Weighted clusters for the spin-1/2 XXZ model in a field on the plaquette square lattice, J = (0.4, 1), Δ = 2, h = 2

Spins 1/2 sit on the infinite plaquette square lattice. Its 2D cell has four sites (A1 to A4), and A2(0,−1) is A2 shifted by (0,−1) cells. Each cell's eight bonds form two symmetry classes:
class 1, J₁ = 0.4: A1–A2, A1–A4, A2–A3, A3–A4 (making squares)
class 2, J₂ = 1: A1–A2(0,−1), A1–A4(−1,0), A2–A3(−1,0), A3–A4(0,1) (making squares)
H = Σ J (SˣᵢSˣⱼ + SʸᵢSʸⱼ + Δ SᶻᵢSᶻⱼ) − h Σ Sᶻᵢ counts each bond once, with Δ = 2, h = 2 and ħ = 1. Bound the ground-state energy per site, e.

Bounds are rounded outwards (lower ones down, upper ones up), and a tiny safety margin can shift even round values. Unless stated otherwise, gaps and percentages come from the printed numbers.

Let t₁, t₂ be the means of ⟨SˣSˣ + SʸSʸ⟩ over each class, z₁, z₂ those of ⟨SᶻSᶻ⟩ over each class and m that of ⟨Sᶻ⟩ over the sites. Then e = 0.4 t₁ + t₂ + 0.8 z₁ + 2z₂ − 2m. Let each bond take the field (5/7)|J| from each end. One bond splits by its total Sᶻ, with levels −0.4, 0, −3/35, 17/35 in class 1; −1, 0, −3/14, 17/14 in class 2. Term by term, e ≥ −0.4 − 1 = −1.4000.

Any state bounds e from above. These repeat a unit along the given cell vectors, perhaps with commuting or disjoint gates on top, so that interval arithmetic can evaluate them on the infinite lattice.
optimized unit | repeated by | e ≤
four unentangled spins | (1,0) (0,1) | −0.7 + 10⁻⁶
four spins with 8 commuting gates exp(−iθSᶻSᶻ), one a bond, in local axes | (1,0) (0,1) | −0.7726
one 16-site cluster | (2,0) (0,2) | −0.7753
one 16-site cluster joined by three 4-site gates | (2,0) (1,−2) | −0.7792

For Anderson's cluster bound, spread one cell's total couplings, 1.6 for t₁, 4 for t₂, 3.2 for z₁, 8 for z₂ and −8 for m, over the matching terms in a cluster, to make an operator W. Averaged over its symmetry copies, ⟨W⟩ = 4e in the ground state, so e ≥ λ/4 for its lowest eigenvalue λ. The weights can be tuned, and other terms added with weights that cancel over equivalent places, since neither changes that average. These are six of 50 clusters tried with tuned weights, each the best trade-off of bound and simplicity in its size range, except V, picked as a weaker contrast:
I, A1 with its four neighbours and one further site: A1, A2(0,−1), A4(−1,0), A3(−1,−1), A2, A4
II, a class-2 bond with its six neighbours: A1, A2(0,−1), A4(−1,0), A3(−1,−1), A4, A3(0,−1), A2, A1(0,−1)
III, a class-2 bond with its six neighbours and two further sites: A1, A2(0,−1), A4(−1,0), A3(−1,−1), A4, A3(0,−1), A2, A1(0,−1), A1(1,0), A2(1,−1)
IV, a square with its eight neighbours: A1, A2, A3(−1,0), A4(−1,0), A1(0,1), A2(0,−1), A3(−1,−1), A4(−1,1), A3, A4, A1(−1,0), A2(−1,0)
V, a class-1 square with its eight neighbours: A1, A2, A3, A4, A1(1,0), A1(0,1), A2(1,0), A2(0,−1), A3(−1,0), A3(0,−1), A4(−1,0), A4(0,1)
VI, a class-1 bond with its six neighbours and six further sites: A1, A2, A3(−1,0), A4(−1,0), A3, A4, A1(0,1), A2(0,−1), A3(−1,−1), A4(−1,1), A3(0,−1), A4(0,1), A1(−1,0), A2(−1,0)

The table has certified lower bounds on e, with the number of free weights in brackets. The gap is from a row's best bound to the best trial state's energy, relative to that energy's magnitude, 0.7792.
cluster | sites | bonds by class | equal weights | tuned weights | added pair terms | added three-site terms | gap | seconds
I | 6 | 2+4 | −1.1606 | −0.8455 (5) | −0.8450 (7) | −0.8416 (14) | 8.0% | 0.4
II | 8 | 4+5 | −1.0362 | −0.8247 (11) | −0.8220 (17) | −0.8057 (56) | 3.4% | 2
III | 10 | 4+8 | −0.9397 | −0.8132 (16) | −0.8084 (30) | −0.7950 (130) | 2.0% | 22
IV | 12 | 8+8 | −0.9859 | −0.8062 (10) | −0.8043 (18) | −0.7910 (78) | 1.5% | 18
V | 12 | 8+8 | −0.9651 | −0.8491 (3) | none free | −0.8457 (7) | 8.5% | 3
VI | 14 | 10+10 | −0.9177 | −0.8029 (26) | −0.7998 (68) | not run | 2.6% | 67
On IV, tuned weights close 87% of the gap from −0.9859, added pair terms 0.92% and added three-site terms 6.4%. The 10 sites of III beat the 12 of V by 0.0507.

Number the sites of IV from 1 to 12. Each row's terms share its weight evenly.
for | terms | equal weight | mean in a ground state of that W | tuned weight
t₁ | 1–2, 3–4 | 0.4 | −0.049 | 1
t₁ | 1–10, 2–9, 3–12, 4–11 | 0.8 | −0.065 | 0.6
t₁ | 9–10, 11–12 | 0.4 | −0.004 | 0
t₂ | 1–4, 2–3 | 1 | −0.264 | 1.7
t₂ | 1–6, 2–5, 3–8, 4–7 | 2 | −0.275 | 1.9
t₂ | 5–8, 6–7 | 1 | −0.283 | 0.4
z₁ | 1–2, 3–4 | 0.8 | −0.085 | 1.7
z₁ | 1–10, 2–9, 3–12, 4–11 | 1.6 | −0.009 | 1.4
z₁ | 9–10, 11–12 | 0.8 | 0.240 | 0.1
z₂ | 1–4, 2–3 | 2 | −0.190 | 2.3
z₂ | 1–6, 2–5, 3–8, 4–7 | 4 | −0.194 | 4
z₂ | 5–8, 6–7 | 2 | −0.196 | 1.7
m | 1, 2, 3, 4 | −8/3 | −0.009 | −4.7
m | 5, 6, 7, 8 | −8/3 | 0.018 | −2.9
m | 9, 10, 11, 12 | −8/3 | 0.490 | −0.4
Equal weights let m be −0.009 on site 1 but 0.490 on the equivalent site 9. Tuning gives these two terms the weights −1.2 and −0.10, and both means become 0.068 in a mixture of the tuned W's lowest states. For total Sᶻ = −2, −1, 0, 1, 2, W's lowest levels are −2.7439, −3.0046, −3.2255, −3.2253, −3.2247, and no other sector goes below the least of them. With these rounded weights, interval Cholesky factorization proves W ≥ −3.2256, so e ≥ −0.8064. The table's −0.8062 comes from a separate certificate, with the weights tuned to seven decimals.

That optimum still tells apart operators that the lattice makes equivalent. Added terms equalize the sets (a), (b) and (c) in turn, each the best of up to four tried, using three of the eight further free weights.
set | added terms | mean just before its turn | weight
(a) | SˣSˣ + SʸSʸ on 1–8, 2–7, 3–6, 4–5 | −0.075 | 0.23
(a) | SˣSˣ + SʸSʸ on 5–12, 6–11, 7–10, 8–9 | −0.113 | −0.23
(b) | Sᶻ₁Sᶻ₅, Sᶻ₄Sᶻ₈, Sᶻ₂Sᶻ₆, Sᶻ₃Sᶻ₇ | 0.103 | −0.47
(b) | Sᶻ₃Sᶻ₉, Sᶻ₄Sᶻ₁₀, Sᶻ₁Sᶻ₁₁, Sᶻ₂Sᶻ₁₂ | 0.111 | 0.47
(c) | SˣSˣ + SʸSʸ on 1–12, 2–11, 3–10, 4–9 | −0.075 | 0.11
(c) | SˣSˣ + SʸSʸ on 5–10, 6–9, 7–12, 8–11 | −0.092 | −0.11
The 15 earlier weights are now 1.09, 0.5, 0.01, 1.38, 2.22, 0.4, 1.49, 1.74, −0.03, 3.04, 3.19, 1.77, −4.84, −2.81, −0.35. With this rounding, W ≥ −3.2181, so e ≥ −0.8046, a gain of 0.0018. With unrounded weights, the three steps bring 61.4%, 25.3% and 13.3% of the gain. The table's −0.8043 comes from a separate certificate, with all 18 free weights tuned to seven decimals.

The best lower bound is the table's entry for IV with added three-site terms, whose certificate isn't printed. So −0.7910 ≤ e ≤ −0.7792, which is 0.0792 to 0.0910 below the unentangled state's −0.7. Diagonalizing 16 sites with periods (2,0) (0,2) gives an uncertified −0.7822.
uncertified mean | optimum of cluster IV | best trial state | difference × coefficient in e
t₁ | −0.1611 | −0.0397 | 0.0486
t₂ | −0.2468 | −0.1453 | 0.1015
z₁ | −0.0510 | −0.2044 | −0.1227
z₂ | −0.0954 | −0.2273 | −0.2638
m | 0.1241 | 0.0000 | 0.2482
The last column adds up to 0.0118, which is cluster IV's gap.

Retuning cluster IV, without added terms, at other values of h gives these bounds, beside some of its uncertified means:
h | e ≥ | m
0.5 | −0.7859 | 0.003
1 | −0.7881 | 0.01
1.5 | −0.7925 | 0.01
2.5 | −0.8775 | 0.20
3 | −0.9930 | 0.26
4 | −1.3167 | 0.42
Used as a trial state at another h, the original ground state has energy e + (−m)(h − 2), which can't be below that row's bound. Since e ≤ −0.7792, h = 2.5 gives m ≤ (−0.8775 + 0.7792)/(−0.5) ≤ 0.197 and h = 0.5 gives m ≥ (−0.7859 + 0.7792)/1.5 ≥ −0.005.